Stretching zero-point energy of 3-chloro-1-butyne

Consider the 9 bonds of 3-chloro-1-butyne (SMILES C#CC(C)Cl), leaving out all other motion: 1 is C–Cl (1.837 Å, a = 1.7 Å⁻¹); 2 is C–C (1.458 Å, a = 1.81 Å⁻¹); 3 is C–C (1.211 Å, a = 1.88 Å⁻¹); 4 is C–C (1.527 Å, a = 1.76 Å⁻¹); 5 is C–H (1.100 Å, a = 1.98 Å⁻¹); 6 is C–H (1.074 Å, a = 1.87 Å⁻¹); 7 is C–H (1.099 Å, a = 1.92 Å⁻¹); 8 is C–H (1.102 Å, a = 1.93 Å⁻¹); 9 is C–H (1.099 Å, a = 1.92 Å⁻¹). With Δrᵢ a bond's extension and aᵢ its Morse parameter, let xᵢ = aᵢΔrᵢ ∈ ℝ, pᵢ = −i∂/∂xᵢ and yᵢ = 1 − exp(−xᵢ). Wilson's kinetic matrix and B3LYP/def2-SVP force constants, rounded and without couplings under 0.4%, give symmetric matrices g and f. In cm⁻¹, H = p·gp + y·fy, with

p·gp = 5.45p₁² + 9.2p₂² + 9.93p₃² + 8.7p₄² + 71.1p₅² + 63.4p₆² + 66.8(p₇² + p₉²) + 67.5p₈² − 2.9p₁p₂ − 2.8p₁p₄ − 2.3p₁p₅ − 9.6p₂p₃ − 3.6p₂p₄ − 3.3(p₂p₅ + p₄p₇ + p₄p₉ + p₇p₈) − 9.9p₃p₆ − 3.4(p₄p₅ + p₇p₉ + p₈p₉) − 3.2p₄p₈,
y·fy = 23800y₁² + 41900y₂² + 122000y₃² + 36100y₄² + 33700y₅² + 46300y₆² + 36700(y₇² + y₉²) + 35800y₈² + 6400y₁y₂ − 870y₁y₃ + 4100y₁y₄ + 1100y₁y₅ + 2100y₂y₃ + 4200y₂y₄ + 1900y₂y₅ − 1300y₃y₆ + 1200y₄y₅ + 830y₄y₇ + 910y₄y₈ + 670y₄y₉.

Bound its lowest eigenvalue E. All claims are about this model, not about experiment.

Bounds, including any figure marked "at least", are rounded outwards (lower ones down, upper ones up); within lower bounds, ε and d·η/2 are rounded up, and the bonds' energies down. The percentages below come from the printed numbers.

Uncoupled, each bond would be a Morse oscillator with energy √(gᵢᵢfᵢᵢ) − gᵢᵢ/4, in all 358.790 + 618.570 + 1098.181 + 558.244 + 1530.149 + 1697.457 + 1549.046 + 1537.635 + 1549.046 = 10497.118. Since |2gᵢⱼpᵢpⱼ| ≤ ε(gᵢᵢpᵢ² + gⱼⱼpⱼ²) for ε = |gᵢⱼ|/√(gᵢᵢgⱼⱼ), and likewise for f, paying for the cross terms leaves the shares (0.532, 0.025, 0.299, 0.32, 0.807, 0.802, 0.88, 0.882, 0.879) of the gᵢᵢ and (0.799, 0.803, 0.967, 0.823, 0.936, 0.991, 0.988, 0.987, 0.99) of the fᵢᵢ. So E ≥ 234.08 + 87.91 + 591.09 + 286.9 + 1330.97 + 1514.71 + 1445.26 + 1435.51 + 1445.92 = 8372.35, and with one quantum in bond 2 the next level is at least 8547.82.

Completing a square with any vector field F(x) gives p·gp ≥ div F − F·g⁻¹F. Take F = N(y − η) for a matrix N with diagonal d, so that div F = Σdᵢ(1 − yᵢ), and put η = f⁻¹d/2. What remains is a quadratic form, and

E ≥ tr N − d·η/2 whenever f − Nᵀg⁻¹N ⪰ 0.

For N = diag(224.1, 257.2, 613.7, 322.2, 1433.9, 1528.6, 1482.4, 1473.5, 1481.1) that matrix has the pivots 13100, 30400, 58900, 21100, 3320, 2840, 3060, 2250, 5.58, and E ≥ 8816.7 − 74.76. The choice N = √(gf) makes the matrix vanish. Its trace is half the sum of the harmonic frequencies 650.3, 955.9, 1162.0, 2231.7, 3044.1, 3094.3, 3155.8, 3171.1, 3478.1, which before their rounding is at least 10471.68. It has d = (345.03, 569.87, 1071.29, 546.21, 1546.75, 1708.37, 1565.13, 1553.90, 1565.14) and η = (0.00557, 0.00546, 0.00446, 0.00584, 0.0226, 0.0185, 0.0213, 0.0216, 0.0213), whose unrounded values give d·η/2 ≤ 89.88.

From above, take the product of exp(−bᵢ(1 − mᵢ)xᵢ + bᵢyᵢ), with b = (66.08, 67.49, 110.8, 64.42, 21.77, 27.02, 23.44, 23.03, 23.44) and means ⟨y⟩ = m = (0.0058, 0.00604, 0.00458, 0.00599, 0.0226, 0.0186, 0.0213, 0.0216, 0.0213). Its energy is 5203.70 (kinetic) + 5204.27 (variances) + 90.74 (m·fm). Ritz's method multiplies it by polynomials in y. Each distance below is to the best opposite bound, 10381.80 or 10382.25, relative to the anharmonic correction 89.88.

method | bound | distance | time
N diagonal | ≥ 8741.94 | 1830% | 40 ms
N on bonds that meet (37 entries) | ≥ 10343.6 | 43% | 90 ms
N full (81 entries) | ≥ 10381.80 | 0.50% | 40 ms
degree 0 (1 function) | ≤ 10498.8 | 130% | 70 ms
degree 2 (55 functions) | ≤ 10392.5 | 12% | 80 ms
degree 4 (715 functions) | ≤ 10383.2 | 1.6% | 200 ms
degree 6 (5005 functions) | ≤ 10382.25 | 0.50% | 600 ms

Temple's inequality cannot start, since 8547.82 is 1830 below the trial energy. So 10381.80 ≤ E ≤ 10382.25 for 3-chloro-1-butyne, and the uncoupled value is too high by at least 110.

Forcing some entries of N to zero, and maximizing its trace again, shows what the 5 kinds of pair with the largest |NᵢⱼNⱼᵢ| are worth; the loss is the fall in the lower bound. Couplings are relative to the geometric mean of the diagonal, and the correlation of the y's is the Ritz state's.

pairs | bonds | in g | in f | correlation | loss
(2,3) | C–C, C–C | −0.502 | 0.015 | −0.271 | 420
(3,6) | C–C, C–H | −0.197 | −0.009 | −0.095 | 250
(2,4) | C–C, C–C | −0.201 | 0.054 | −0.136 | 86
(1,4) | C–Cl, C–C | −0.203 | 0.070 | −0.140 | 73
(1,2) | C–Cl, C–C | −0.205 | 0.101 | −0.164 | 56

For other masses, recalculate the full N, and the Ritz value at degree 6 with b and m adapted to the new g. A deuteron on bond 5 makes g₅₅ = 38.34 and 9975.35 ≤ E ≤ 9975.82. A deuteron on bond 6 makes g₆₆ = 34.18 and 9923.82 ≤ E ≤ 9924.32. A deuteron on bond 7 makes g₇₇ = 35.99 and 9971.84 ≤ E ≤ 9972.29. A deuteron on bond 8 makes g₈₈ = 36.37 and 9975.00 ≤ E ≤ 9975.45. A deuteron on bond 9 makes g₉₉ = 35.99 and 9971.85 ≤ E ≤ 9972.30. In this model deuterium therefore prefers bond 6 (C–H), by at least 47 cm⁻¹.

Gaps and ratios use the printed bounds unless stated. Intermediate decimals and uncertified values are each rounded from full precision. The final lower bound is that of the full N, kept to eight decimals.